A quantum Hall bilayer at total filling 2/3 of a Landau level that is 90% n = 1 and 10% n = 0, with bare Coulomb repulsion

Spin-polarized electrons, half in each of two infinite planes, are confined to a Landau level that is 90% n = 1 and 10% n = 0, at total filling ν = 2/3, with no tunnelling. Lengths are in magnetic lengths ℓ, and energies in e²/ℓ. The pair potential is v(r) = 1/r, with transform v̂(k) = 2π/k. The level's form factor is F = 1 − (9/20)x, with x = k². Between the layers it is v_o = v(√(r² + d²)), for separations d = 0.2, 0.8 and 3. We bound ε, the least interaction energy per particle less the uniform mean field, in this projected model.

Bounds are rounded outwards: lower ones and their terms down, and upper ones (the trial states' energies) up. Gaps and percentages come from the printed numbers.

A particle has on average aₘ ≥ 0 partners of relative angular momentum m in its own layer, and bₘ ≥ 0 in the other. The guiding centres Rⱼ have three nonnegative structure factors s = ⟨|Σⱼσⱼ exp(ik·Rⱼ)|²⟩/N, averaged over angles. In s₊, σ = 1 and the mean density's peak is removed; in s₋, σ = ±1 by layer; and in sₓ, σ flips the layer. With [f] = ∫s f exp(−x/2) dx, x = k² and Laguerre's Lₘ(x),

aₘ = 2/3 − 2(−1)ᵐ + ([Lₘ]₊ + [Lₘ]₋)/2, bₘ = 2/3 + ([Lₘ]₊ − [Lₘ]₋)/2, [Lₘ]ₓ = (−1)ᵐ(2 − bₘ).

The last relation holds because swapping a pair's labels is, by the statistics, swapping its positions. Likewise aₘ = 0 for even m. With U_± = F²(v̂ ± v̂_o)/(8π), ε = ε₀ + ([U₊]₊ + [U₋]₋)/2, where ε₀ = −½∫(U₊ + U₋) exp(−x/2) dx = −0.44336, rounded down. Since s ≥ 0, any W ≤ U has [W] ≤ [U], and any Y ≥ 0 has [Y] ≥ 0. A certificate is a W whose moment the constraints bound from below. Interval arithmetic proves each inequality for all x > 0.

d = 0.2.
W₊ = 0.056L₀ + 0.0045L₁ + 0.053L₂ + 0.005L₃ = 0.1185 − 0.1255x + 0.068x²/2 − 0.005x³/6 ≤ U₊
W₋ = 0.021L₀ + 0.0045L₁ + 0.016L₂ + 0.001L₃ = 0.0425 − 0.0395x + 0.019x²/2 − 0.001x³/6 ≤ U₋

x | 0.5 | 1 | 2.5 | 4 | 7.9 | 10 | 13.8
U₊ | 0.3967 | 0.1375 | 0.0043 | 0.1336 | 0.9116 | 1.483 | 2.696
W₊ | 0.0641 | 0.0262 | 0.0042 | 0.1072 | 0.8381 | 1.430 | 2.672
U₋ | 0.0280 | 0.0137 | 0.0007 | 0.0264 | 0.2497 | 0.4539 | 0.9578
W₋ | 0.0251 | 0.0123 | 0.0005 | 0.0258 | 0.2412 | 0.4308 | 0.8686

So [W₊]₊ + [W₋]₋ = 0.262 − 0.237ν + 0.035b₀ + 0.009a₁ + 0.037b₂ + 0.006a₃ + 0.004b₃, and ε ≥ −0.44336 + 0.05200 = −0.39136.

d = 0.8.
W₊ = 0.0517L₀ + 0.0103L₁ + 0.03995L₂ + 0.0039L₃ = 0.10585 − 0.1019x + 0.05165x²/2 − 0.0039x³/6 ≤ U₊
W₋ = 0.0474L₀ + 0.0103L₁ + 0.03575L₂ + 0.0039L₃ = 0.09735 − 0.0935x + 0.04745x²/2 − 0.0039x³/6 ≤ U₋
Y = 0.0001L₀ ≥ 0

x | 0.5 | 1 | 2.3 | 2.6 | 4 | 8.2 | 12.8
U₊ | 0.3330 | 0.1096 | 0.0003 | 0.0057 | 0.0962 | 0.6957 | 1.674
W₊ | 0.0613 | 0.0291 | 0.0002 | 0.0041 | 0.0699 | 0.6484 | 1.670
U₋ | 0.0917 | 0.0416 | 0.0001 | 0.0032 | 0.0638 | 0.5678 | 1.493
W₋ | 0.0565 | 0.0269 | −0.0001 | 0.0032 | 0.0614 | 0.5675 | 1.425
Y | 0.0001 | 0.0001 | 0.0001 | 0.0001 | 0.0001 | 0.0001 | 0.0001

So [W₊]₊ + [W₋]₋ − [Y]ₓ = 0.2926 − 0.2117ν + 0.0044b₀ + 0.0206a₁ + 0.0042b₂ + 0.0078a₃, and ε ≥ −0.4434 + 0.0757 = −0.3677.

d = 3.
W₊ = 0.0467L₀ + 0.0078L₁ + 0.03865L₂ + 0.00455L₃ = 0.0977 − 0.09875x + 0.0523x²/2 − 0.00455x³/6 ≤ U₊
W₋ = W₊ ≤ U₋
Y = 0.0001L₀ ≥ 0

x | 0.5 | 1 | 2.5 | 3.7 | 7 | 9.4 | 9.5 | 15
U₊ | 0.2378 | 0.0794 | 0.0025 | 0.0577 | 0.4369 | 0.8508 | 0.8700 | 2.134
W₊ | 0.0548 | 0.0243 | 0.0024 | 0.0519 | 0.4277 | 0.8502 | 0.8694 | 1.941
U₋ | 0.1869 | 0.0719 | 0.0024 | 0.0573 | 0.4366 | 0.8506 | 0.8699 | 2.134
Y | 0.0001 | 0.0001 | 0.0001 | 0.0001 | 0.0001 | 0.0001 | 0.0001 | 0.0001

So [W₊]₊ + [W₋]₋ − [Y]ₓ = 0.2918 − 0.1954ν + 0.0001b₀ + 0.0156a₁ + 0.0091a₃, and ε ≥ −0.44336 + 0.08076 = −0.36260.

Upper bounds come from Hartree–Fock states. In a coherent one every electron is in the layers' even superposition, and in a staggered one each layer has its own shifted copy of the pattern.

State | d = 0.2 | d = 0.8 | d = 3
coherent uniform occupation | −0.2729 | −0.236 | −0.1927
coherent stripes | −0.3488 (period 4.8) | −0.307 (period 4.9) | −0.2506 (period 4.9)
coherent triangular Wigner crystal | −0.3582 (of holes) | −0.315 (of holes) | −0.2572 (of holes)
coherent triangular crystal of 2-particle bubbles | −0.3509 (of holes) | −0.310 (of holes) | −0.2530 (of holes)
coherent triangular crystal of 3-particle bubbles | −0.3328 (of holes) | −0.294 (of holes) | −0.2426 (of holes)
staggered stripes | −0.3370 (period 10.1) | −0.304 (period 5.4) | −0.3017 (period 4.8)
staggered triangular Wigner crystal | −0.3209 | −0.321 | −0.3214
staggered square Wigner crystal | −0.3179 | −0.319 | −0.3203
staggered square crystal of 2-particle bubbles | −0.3279 | −0.314 | −0.3016

Optimized lower bounds follow, first from the pair constraints up to a given m, and last with one group of them left out.

Constraints | d = 0.2 | d = 0.8 | d = 3 | Time
s ≥ 0 alone | −0.4434 | −0.444 | −0.4434 | –
m ≤ 1 | −0.4434 | −0.444 | −0.4434 | 0.1 s
m ≤ 3 | −0.3901 | −0.368 | −0.3625 | 0.1 s
m ≤ 5 | −0.3887 | −0.367 | −0.3625 | 0.2 s
m ≤ 7 | −0.3877 | −0.366 | −0.3625 | 0.2 s
m ≤ 11 | −0.3872 | −0.366 | −0.3609 | 0.4 s
m ≤ 15 | −0.3870 | −0.366 | −0.3601 | 0.4 s
m ≤ 19 | −0.3870 | −0.366 | −0.3601 | 0.7 s
m ≤ 19 without the statistics' zeros | −0.3898 | −0.367 | −0.3618 | –
m ≤ 18 without aₘ ≥ 0 | −0.3872 | −0.366 | −0.3609 | –
m ≤ 19 without bₘ ≥ 0 | −0.4064 | −0.368 | −0.3601 | –
m ≤ 19 without sₓ ≥ 0 | −0.3872 | −0.366 | −0.3601 | –

With gaps relative to the best trial energy:
At d = 0.2, −0.3870 ≤ ε ≤ −0.3582 (8.0%).
At d = 0.8, −0.366 ≤ ε ≤ −0.321 (14%).
At d = 3, −0.3601 ≤ ε ≤ −0.3214 (12%).

The first amplitudes at the relaxations' optima are uncertified, and 0 means under 0.0005.

m | 0 | 1 | 2 | 3 | 4 | 5 | 6 | 7
pseudopotential Vₘ in a layer | 0.622 | 0.441 | 0.433 | 0.310 | 0.261 | 0.231 | 0.209 | 0.193
d = 0.2, Vₘ across | 0.575 | 0.429 | 0.398 | 0.308 | 0.260 | 0.230 | 0.209 | 0.192
d = 0.2, aₘ | 0 | 0 | 0 | 0.84 | 0 | 3.75 | 0 | 0.99
d = 0.2, bₘ | 0 | 2.17 | 0 | 0 | 2.04 | 0 | 0 | 0
d = 0.8, Vₘ across | 0.465 | 0.380 | 0.334 | 0.285 | 0.250 | 0.224 | 0.205 | 0.189
d = 0.8, aₘ | 0 | 0.11 | 0 | 0.04 | 0 | 5.07 | 0 | 1.17
d = 0.8, bₘ | 0 | 2.07 | 0 | 1.29 | 0.49 | 0 | 0 | 0
d = 3, Vₘ across | 0.258 | 0.237 | 0.219 | 0.203 | 0.190 | 0.179 | 0.170 | 0.161
d = 3, aₘ | 0 | 0.12 | 0 | 0 | 0 | 5.10 | 0 | 1.19
d = 3, bₘ | 0.30 | 1.53 | 0 | 1.05 | 1.13 | 0 | 0 | 0